Temple and Schur bounds for Ni₃Fe as a three-armed star

Sites 1, 2, 3 are Ni²⁺ (s = 1); site 4 is Fe³⁺ (s = 5/2). H = Σ J Sᵢ·Sⱼ over 3 bonds (model values, cm⁻¹):
J = 16 on 1–4
J = 10 on 1–2, 1–3
Bound E(S), the lowest energy of total spin S, and find the ground state's spin.

Bounds are rounded outwards (lower ones down, upper ones up), and the squared elements w and the terms of Schur's sum are rounded up. Errors and differences come from the printed numbers.

With S(…) summing spins, H is H₀ = 16 S₁·S(2,3,4) plus V = −6 S₁·S₂ − 6 S₁·S₃. If S(2,4) and S(2,3,4) have spins a and b, H₀ has Kambe's levels ε = −8 b(b+1) + 8 S(S+1) − 16. Piece by piece,
  −6 S₁·S₂ ≥ −6×1×1 = −6
  −6 S₁·S₃ ≥ −6×1×1 = −6
So V ≥ −6 − 6 = −12.

By Weyl, a sector's nth level is at least its nth ε − 12; ρ is this bound for n = 2. Its first Kambe state has ⟨H⟩ = η ≥ E, where each bond of V adds J × projection factors × the dot product of the groups it joins. V's squared elements w to other states follow from 6j symbols, and only nonzero ones are listed. Temple gives E ≥ η − Σw/(ρ − η) if η < ρ. The Schur complement gives E ≥ L if L < ρ and Σ w/(ε − 12 − L) ≤ η − L.

S = 7/2, 6 multiplets: (a, b) = (7/2, 9/2) at ε = −88, (5/2, 7/2) at −16, (7/2, 7/2) at −16, (3/2, 5/2) at 40, …
  η = −88 − 6×(2/9)×(−11/2) − 6×(2/9)×(−11/2) = −220/3, between −73.3334 and −73.3333, and ρ = −28.
  To (5/2, 7/2) at −16: w = 6²×25/36 = 25
  To (7/2, 7/2) at −16: w = (−2×6 + 7×6)²×5/324 < 13.89
  Temple: E ≥ −73.3334 − 38.89/45.3333 ≥ −74.192.
  Schur: L = −74.176 works, as 25/46.176 + 13.89/46.176 ≤ 0.5415 + 0.3009 = 0.8424 ≤ 0.8426.

S = 5/2, 7 multiplets: (a, b) = (5/2, 7/2) at ε = −72, (7/2, 7/2) at −72, (3/2, 5/2) at −16, (5/2, 5/2) at −16, …
  η = −72 − 6×(4/49)×(−9/2) − 6×(2/7)×(−9/2) = −3042/49, between −62.0817 and −62.0816. The lowest ε is degenerate, so Weyl's E ≥ −84 stands.

S = 3/2, 6 multiplets: (a, b) = (3/2, 5/2) at ε = −56, (5/2, 5/2) at −56, (7/2, 5/2) at −56, (3/2, 3/2) at −16, …
  η = −56 − 6×(−6/25)×(−7/2) − 6×(2/5)×(−7/2) = −52.64. The lowest ε is degenerate, so Weyl's E ≥ −68 stands.

Diagonalization certifies −73.98538 ≤ E(7/2) ≤ −73.98537. Errors from that upper end, relative to η − E ≈ −73.3333 + 73.98537 = 0.65207, with Schur and Ritz keeping the lowest Kambe states exactly:
  Weyl: ≥ −100 (3990%)
  Temple: ≥ −74.192 (32%)
  1 state: ≥ −74.176 (29%), ≤ −73.3333 (100%)
  3 states: ≥ −73.98598 (0.094%), ≤ −73.9766 (1.3%)

For other spins Weyl gives E(1/2) ≥ −52 from (3/2, 3/2), E(9/2) ≥ −28 from (7/2, 9/2), E(11/2) ≥ 60 from (7/2, 9/2). That leaves S = 5/2 and 7/2 open. With every sector diagonalized, E(7/2) ≤ −73.98537 and any other spin has E ≥ −64.7859, so 7/2 is lowest, by at least 9.19947 cm⁻¹.